Casimir bounds for a Heisenberg magnet on a graph of eight sites and twelve bonds

Site i has spin sᵢ and spin vector Sᵢ (ħ = 1). Enclose the lowest eigenvalue E₀ of
  (a) H = S₁·S₂ + S₁·S₃ + S₂·S₃ + S₂·S₄ + S₃·S₄ + S₃·S₅ + S₄·S₆ + S₅·S₆ + S₅·S₇ + S₆·S₇ + S₆·S₈ + S₇·S₈, with spin 1 on sites 1, 3, 4, 5, 6 and 8; 1/2 on sites 2 and 7
  (b) H = S₁·S₂ − S₁·S₃ + 2S₂·S₃ + 2S₂·S₄ + S₃·S₄ − S₃·S₅ − S₄·S₆ + S₅·S₆ + 2S₅·S₇ + 2S₆·S₇ − S₆·S₈ + S₇·S₈, with all spins 3/2
  (c) H = 5S₁·S₂ + 5S₁·S₃ + 3S₂·S₃ + S₂·S₄ + 5S₃·S₄ + 5S₃·S₅ + 5S₄·S₆ + 5S₅·S₆ + S₅·S₇ + 3S₆·S₇ + 5S₆·S₈ + 5S₇·S₈, with spin 1 on sites 1, 2, 4, 5, 7 and 8; 1/2 on sites 3 and 6

Bounds are rounded outwards (lower ones down, upper ones up). Percentages come from the rounded numbers as printed.

(a) Giving each term its own lowest eigenvalue, E₀ ≥ −18. Larger blocks can do better, and the addition of angular momenta solves some of them.

If the spins of two groups of sites add up to p ≥ q, the scalar product of their spin vectors is at least −q(p + 1). Allowing stars (a site with some of its neighbours), write H as the sum of the left sides in
  S₂·(S₁ + S₄) ≥ −(1/2)·3 = −3/2
  S₃·(S₁ + S₂ + S₄ + S₅) ≥ −1·(9/2) = −9/2
  S₆·(S₄ + S₅ + S₇ + S₈) ≥ −9/2
  S₇·(S₅ + S₈) ≥ −3/2
So E₀ ≥ −12.

Over all pairs of a group with total spin S, Σ Sᵢ·Sⱼ = [S(S+1) − Σ sᵢ(sᵢ+1)]/2. Allowing fully connected groups, write H as the sum of the left sides in
  S₄·(S₂ + S₃ + S₆) ≥ −1·(7/2) = −7/2
  S₅·(S₃ + S₆ + S₇) ≥ −7/2
  S₁·S₂ + S₁·S₃ + S₂·S₃ ≥ (3/4 − 2·2 − 3/4)/2 = −2
  S₆·S₇ + S₆·S₈ + S₇·S₈ ≥ −2
So E₀ ≥ −11. Allowing bipartite blocks (two groups with every bond between them) gains nothing.

For an upper bound, take the state with
  S₁ + S₄ + S₅ + S₈ (spin 4) and S₂ + S₃ + S₆ + S₇ (spin 3) coupled to spin 1 up, with scalar product −15 and ⟨S₁ᶻ⟩ = ⟨S₄ᶻ⟩ = ⟨S₅ᶻ⟩ = ⟨S₈ᶻ⟩ = 5/8, ⟨S₂ᶻ⟩ = ⟨S₇ᶻ⟩ = −1/4, ⟨S₃ᶻ⟩ = ⟨S₆ᶻ⟩ = −1/2
In a group of sites at its largest spin p, Sᵢ acts as sᵢ/p times the group's spin, and an inner bond gives sᵢsⱼ. The moments follow from a rule: if spins p and q are coupled to total spin S with Sᶻ = S, the first has the mean z component [S(S+1) + p(p+1) − q(q+1)]/(2S + 2). This gives ⟨H⟩ = −5/8 − 5/4 + 1/2 − 5/8 − 5/4 − 5/4 − 5/4 − 5/4 − 5/8 + 1/2 − 5/4 − 5/8 = −9.

Hence −11 ≤ E₀ ≤ −9, a gap of 22% of the trial energy's depth below the spectrum's mean (at 0). Numerically (uncertified) E₀ ≈ −9.7458, so the lower bound has 63% of the slack.

(b) Term by term, E₀ ≥ −54.

Allowing stars, write H as the sum of the left sides in
  −S₁·S₃ ≥ −9/4
  −S₃·S₅ ≥ −9/4
  −S₄·S₆ ≥ −9/4
  −S₆·S₈ ≥ −9/4
  (1/2)S₂·(S₃ + S₄) ≥ −(1/2)·(3/2)·4 = −3
  S₂·(S₁ + S₃ + S₄) ≥ −(3/2)·(11/2) = −33/4
  (1/2)S₃·(S₂ + S₄) ≥ −3
  (1/2)S₄·(S₂ + S₃) ≥ −3
  (1/2)S₅·(S₆ + S₇) ≥ −3
  (1/2)S₆·(S₅ + S₇) ≥ −3
  (1/2)S₇·(S₅ + S₆) ≥ −3
  S₇·(S₅ + S₆ + S₈) ≥ −33/4
The shared terms add up: 1/2 + 1 + 1/2 = 2 for S₂·S₃, S₂·S₄; 1/2 + 1/2 = 1 for S₃·S₄, S₅·S₆; 1/2 + 1/2 + 1 = 2 for S₅·S₇, S₆·S₇. So E₀ ≥ −87/2 = −43.5.

Allowing fully connected groups, write H as the sum of the left sides in
  −S₁·S₃ ≥ −9/4
  −S₃·S₅ ≥ −9/4
  −S₄·S₆ ≥ −9/4
  −S₆·S₈ ≥ −9/4
  S₂·(S₁ + S₃ + S₄) ≥ −33/4
  S₇·(S₅ + S₆ + S₈) ≥ −33/4
  S₂·S₃ + S₂·S₄ + S₃·S₄ ≥ (3/4 − 3·(15/4))/2 = −21/4
  S₅·S₆ + S₅·S₇ + S₆·S₇ ≥ −21/4
Here 1 + 1 = 2 for S₂·S₃, S₂·S₄, S₅·S₇, S₆·S₇. So E₀ ≥ −36. Allowing bipartite blocks gains nothing.

For an upper bound, take the state with
  S₁ + S₃ + S₄ (spin 9/2) and S₂ coupled to spin 3 up, with scalar product −33/4 and ⟨S₁ᶻ⟩ = ⟨S₃ᶻ⟩ = ⟨S₄ᶻ⟩ = 11/8, ⟨S₂ᶻ⟩ = −9/8
  S₅ + S₆ + S₈ (spin 9/2) and S₇ coupled to spin 3 up, with scalar product −33/4 and ⟨S₅ᶻ⟩ = ⟨S₆ᶻ⟩ = ⟨S₈ᶻ⟩ = 11/8, ⟨S₇ᶻ⟩ = −9/8
A bond between separate factors of the state gives ⟨Sᵢᶻ⟩⟨Sⱼᶻ⟩. This gives ⟨H⟩ = −11/4 − 9/4 + 2·(−11/4) + 2·(−11/4) + 9/4 − (11/8)·(11/8) − (11/8)·(11/8) + 9/4 + 2·(−11/4) + 2·(−11/4) − 9/4 − 11/4 = −1001/32 ≤ −31.2812.

Hence −36 ≤ E₀ ≤ −31.2812, a gap of 15% of the trial energy's depth below the spectrum's mean (at 0).

(c) Term by term, E₀ ≥ −60.

Allowing stars, write H as the sum of the left sides in
  4S₁·S₂ ≥ −4·1·2 = −8
  4S₇·S₈ ≥ −8
  S₂·(S₁ + S₄) ≥ −1·3 = −3
  2S₃·(S₁ + S₄ + S₅) ≥ −2·(1/2)·4 = −4
  3S₃·(S₁ + S₂ + S₄ + S₅) ≥ −3·(1/2)·5 = −15/2
  2S₆·(S₄ + S₅ + S₈) ≥ −4
  3S₆·(S₄ + S₅ + S₇ + S₈) ≥ −15/2
  S₇·(S₅ + S₈) ≥ −3
Here 4 + 1 = 5 for S₁·S₂, S₇·S₈; 2 + 3 = 5 for S₁·S₃, S₃·S₄, S₃·S₅, S₄·S₆, S₅·S₆, S₆·S₈. So E₀ ≥ −45.

Allowing fully connected groups, write H as the sum of the left sides in
  S₁·S₂ ≥ −1·2 = −2
  S₇·S₈ ≥ −2
  S₂·(S₁ + S₄) ≥ −3
  3S₃·(S₄ + S₅) ≥ −3·(1/2)·3 = −9/2
  2S₃·(S₁ + S₄ + S₅) ≥ −4
  3S₆·(S₄ + S₅) ≥ −9/2
  2S₆·(S₄ + S₅ + S₈) ≥ −4
  S₇·(S₅ + S₈) ≥ −3
  3[S₁·S₂ + S₁·S₃ + S₂·S₃] ≥ 3(3/4 − 2·2 − 3/4)/2 = −6
  3[S₆·S₇ + S₆·S₈ + S₇·S₈] ≥ 3(3/4 − 3/4 − 2·2)/2 = −6
Here 1 + 1 + 3 = 5 for S₁·S₂, S₇·S₈; 3 + 2 = 5 for S₃·S₄, S₃·S₅, S₄·S₆, S₅·S₆; 2 + 3 = 5 for S₁·S₃, S₆·S₈. So E₀ ≥ −39. Allowing bipartite blocks gains nothing.

For an upper bound, take the state with
  S₄ + S₅ (spin 2) and S₃ + S₆ (spin 1) coupled to spin 1 up, with scalar product −3 and ⟨S₃ᶻ⟩ = ⟨S₆ᶻ⟩ = −1/4, ⟨S₄ᶻ⟩ = ⟨S₅ᶻ⟩ = 3/4
  the singlets S₁·S₂ = S₇·S₈ = −2
This gives ⟨H⟩ = 5·(−2) + 5·(−3/4) + 5·(−3/4) + 5·(−3/4) + 5·(−3/4) + 5·(−2) = −35.

Hence −39 ≤ E₀ ≤ −35, a gap of 11% of the trial energy's depth below the spectrum's mean (at 0). Numerically E₀ ≈ −36.5159, so the lower bound has 62% of the slack.